A quantum Hall bilayer at total filling 2/3 of the lowest Landau level, with bare Coulomb repulsion

Spin-polarized electrons, half in each of two infinite planes, are confined to the lowest Landau level, at total filling ν = 2/3, with no tunnelling. Lengths are in magnetic lengths ℓ, and energies in e²/ℓ. The pair potential is v(r) = 1/r, with transform v̂(k) = 2π/k. Between the layers it is v_o = v(√(r² + d²)), for separations d = 0.4, 1.5 and 5. We bound ε, the least interaction energy per particle less the uniform mean field, in this projected model.

Bounds are rounded outwards: lower ones and their terms down, and upper ones (the trial states' energies) up. Gaps and percentages come from the printed numbers.

A particle has on average aₘ ≥ 0 partners of relative angular momentum m in its own layer, and bₘ ≥ 0 in the other. The guiding centres Rⱼ have three nonnegative structure factors s = ⟨|Σⱼσⱼ exp(ik·Rⱼ)|²⟩/N, averaged over angles. In s₊, σ = 1 and the mean density's peak is removed; in s₋, σ = ±1 by layer; and in sₓ, σ flips the layer. With [f] = ∫s f exp(−x/2) dx, x = k² and Laguerre's Lₘ(x),

aₘ = 2/3 − 2(−1)ᵐ + ([Lₘ]₊ + [Lₘ]₋)/2, bₘ = 2/3 + ([Lₘ]₊ − [Lₘ]₋)/2, [Lₘ]ₓ = (−1)ᵐ(2 − bₘ).

The last relation holds because swapping a pair's labels is, by the statistics, swapping its positions. Likewise aₘ = 0 for even m. With U_± = (v̂ ± v̂_o)/(8π), ε = ε₀ + ([U₊]₊ + [U₋]₋)/2, where ε₀ = −½∫(U₊ + U₋) exp(−x/2) dx = −0.62666, rounded down. Since s ≥ 0, any W ≤ U has [W] ≤ [U], and any Y ≥ 0 has [Y] ≥ 0. A certificate is a W whose moment the constraints bound from below. Interval arithmetic proves each inequality for all x > 0.

d = 0.4.
W₊ = 0.214L₀ + 0.015L₁ = 0.229 − 0.015x ≤ U₊
W₋ = 0.081L₀ + 0.005L₁ = 0.086 − 0.005x ≤ U₋

x | 0.5 | 1 | 2 | 4 | 6 | 10 | 15
U₊ | 0.6200 | 0.4176 | 0.2772 | 0.1812 | 0.1404 | 0.1014 | 0.0783
W₊ | 0.2215 | 0.2140 | 0.1990 | 0.1690 | 0.1390 | 0.0790 | 0.0040
U₋ | 0.0871 | 0.0824 | 0.0764 | 0.0688 | 0.0637 | 0.0567 | 0.0508
W₋ | 0.0835 | 0.0810 | 0.0760 | 0.0660 | 0.0560 | 0.0360 | 0.0110

So [W₊]₊ + [W₋]₋ = 0.55 − 0.458ν + 0.133b₀ + 0.02a₁ + 0.01b₁, and ε ≥ −0.6267 + 0.1223 = −0.5044.

d = 1.5.
W₊ = 0.19L₀ + 0.02L₁ = 0.21 − 0.02x ≤ U₊
W₋ = 0.17L₀ + 0.02L₁ = 0.19 − 0.02x ≤ U₋

x | 0.5 | 1 | 2 | 2.7 | 3.9 | 7 | 10 | 15
U₊ | 0.4760 | 0.3058 | 0.1980 | 0.1651 | 0.1331 | 0.0963 | 0.0797 | 0.0647
W₊ | 0.2000 | 0.1900 | 0.1700 | 0.1560 | 0.1320 | 0.0700 | 0.0100 | −0.0900
U₋ | 0.2311 | 0.1942 | 0.1556 | 0.1392 | 0.1200 | 0.0927 | 0.0784 | 0.0644
W₋ | 0.1800 | 0.1700 | 0.1500 | 0.1360 | 0.1120 | 0.0500 | −0.0100 | −0.1100

So [W₊]₊ + [W₋]₋ = 0.64 − 0.42ν + 0.02b₀ + 0.04a₁, and ε ≥ −0.6267 + 0.1800 = −0.4467.

d = 5.
W₊ = 0.19L₀ + 0.025L₁ = 0.215 − 0.025x ≤ U₊
W₋ = W₊ ≤ U₋

x | 0.5 | 1 | 2 | 3 | 3.1 | 4 | 7 | 10
U₊ | 0.3639 | 0.2517 | 0.1769 | 0.1444 | 0.1420 | 0.1250 | 0.0945 | 0.0791
W₊ | 0.2025 | 0.1900 | 0.1650 | 0.1400 | 0.1375 | 0.1150 | 0.0400 | −0.0350
U₋ | 0.3432 | 0.2483 | 0.1766 | 0.1443 | 0.1420 | 0.1250 | 0.0945 | 0.0791

So [W₊]₊ + [W₋]₋ = 0.66 − 0.43ν + 0.05a₁, and ε ≥ −0.62666 + 0.18666 = −0.44000.

Upper bounds come from Hartree–Fock states. In a coherent one every electron is in the layers' even superposition, and in a staggered one each layer has its own shifted copy of the pattern.

State | d = 0.4 | d = 1.5 | d = 5
coherent uniform occupation | −0.364 | −0.294 | −0.2410
coherent stripes | −0.439 (period 4.3) | −0.361 (period 4.4) | −0.2931 (period 4.4)
coherent triangular Wigner crystal | −0.452 (of holes) | −0.373 (of holes) | −0.3012 (of holes)
coherent triangular crystal of 2-particle bubbles | −0.435 (of holes) | −0.360 (of holes) | −0.2921 (of holes)
staggered stripes | −0.434 (period 8.5) | −0.369 (period 5) | −0.3609 (period 4.3)
staggered triangular Wigner crystal | −0.403 | −0.391 | −0.3885
staggered square Wigner crystal | −0.416 | −0.391 | −0.3858

Optimized lower bounds follow, first from the pair constraints up to a given m, and last with one group of them left out.

Constraints | d = 0.4 | d = 1.5 | d = 5 | Time
s ≥ 0 alone | −0.627 | −0.627 | −0.6267 | –
m ≤ 1 | −0.504 | −0.444 | −0.4343 | 0.08 s
m ≤ 3 | −0.504 | −0.439 | −0.4242 | 0.1 s
m ≤ 5 | −0.503 | −0.438 | −0.4242 | 0.1 s
m ≤ 7 | −0.501 | −0.438 | −0.4242 | 0.2 s
m ≤ 11 | −0.501 | −0.438 | −0.4233 | 0.3 s
m ≤ 15 | −0.500 | −0.438 | −0.4229 | 0.4 s
m ≤ 19 | −0.500 | −0.438 | −0.4229 | 0.5 s
m ≤ 19 without the statistics' zeros | −0.502 | −0.438 | −0.4239 | –
m ≤ 18 without aₘ ≥ 0 | −0.502 | −0.461 | −0.4546 | –
m ≤ 19 without bₘ ≥ 0 | −0.530 | −0.442 | −0.4229 | –
m ≤ 19 without sₓ ≥ 0 | −0.501 | −0.438 | −0.4229 | –

With gaps relative to the best trial energy:
At d = 0.4, −0.500 ≤ ε ≤ −0.452 (11%).
At d = 1.5, −0.438 ≤ ε ≤ −0.391 (12%).
At d = 5, −0.4229 ≤ ε ≤ −0.3885 (8.9%).

The first amplitudes at the relaxations' optima are uncertified, and 0 means under 0.0005.

m | 0 | 1 | 2 | 3 | 4 | 5 | 6 | 7
pseudopotential Vₘ in a layer | 0.886 | 0.443 | 0.332 | 0.277 | 0.242 | 0.218 | 0.200 | 0.186
d = 0.4, Vₘ across | 0.717 | 0.430 | 0.328 | 0.275 | 0.241 | 0.217 | 0.199 | 0.185
d = 0.4, aₘ | 0 | 0 | 0 | 2.28 | 0 | 0 | 0 | 1.84
d = 0.4, bₘ | 0 | 0.42 | 2.93 | 0.64 | 0 | 0 | 0 | 0.77
d = 1.5, Vₘ across | 0.449 | 0.347 | 0.289 | 0.252 | 0.225 | 0.206 | 0.191 | 0.178
d = 1.5, aₘ | 0 | 0 | 0 | 0.58 | 0 | 4.64 | 0 | 0.27
d = 1.5, bₘ | 0 | 0.73 | 2.89 | 0.37 | 0 | 0 | 0 | 0
d = 5, Vₘ across | 0.187 | 0.176 | 0.166 | 0.158 | 0.151 | 0.145 | 0.139 | 0.134
d = 5, aₘ | 0 | 0 | 0 | 0.38 | 0 | 4.95 | 0 | 0.90
d = 5, bₘ | 0 | 1.26 | 2.21 | 0 | 0 | 0.11 | 0.03 | 0.23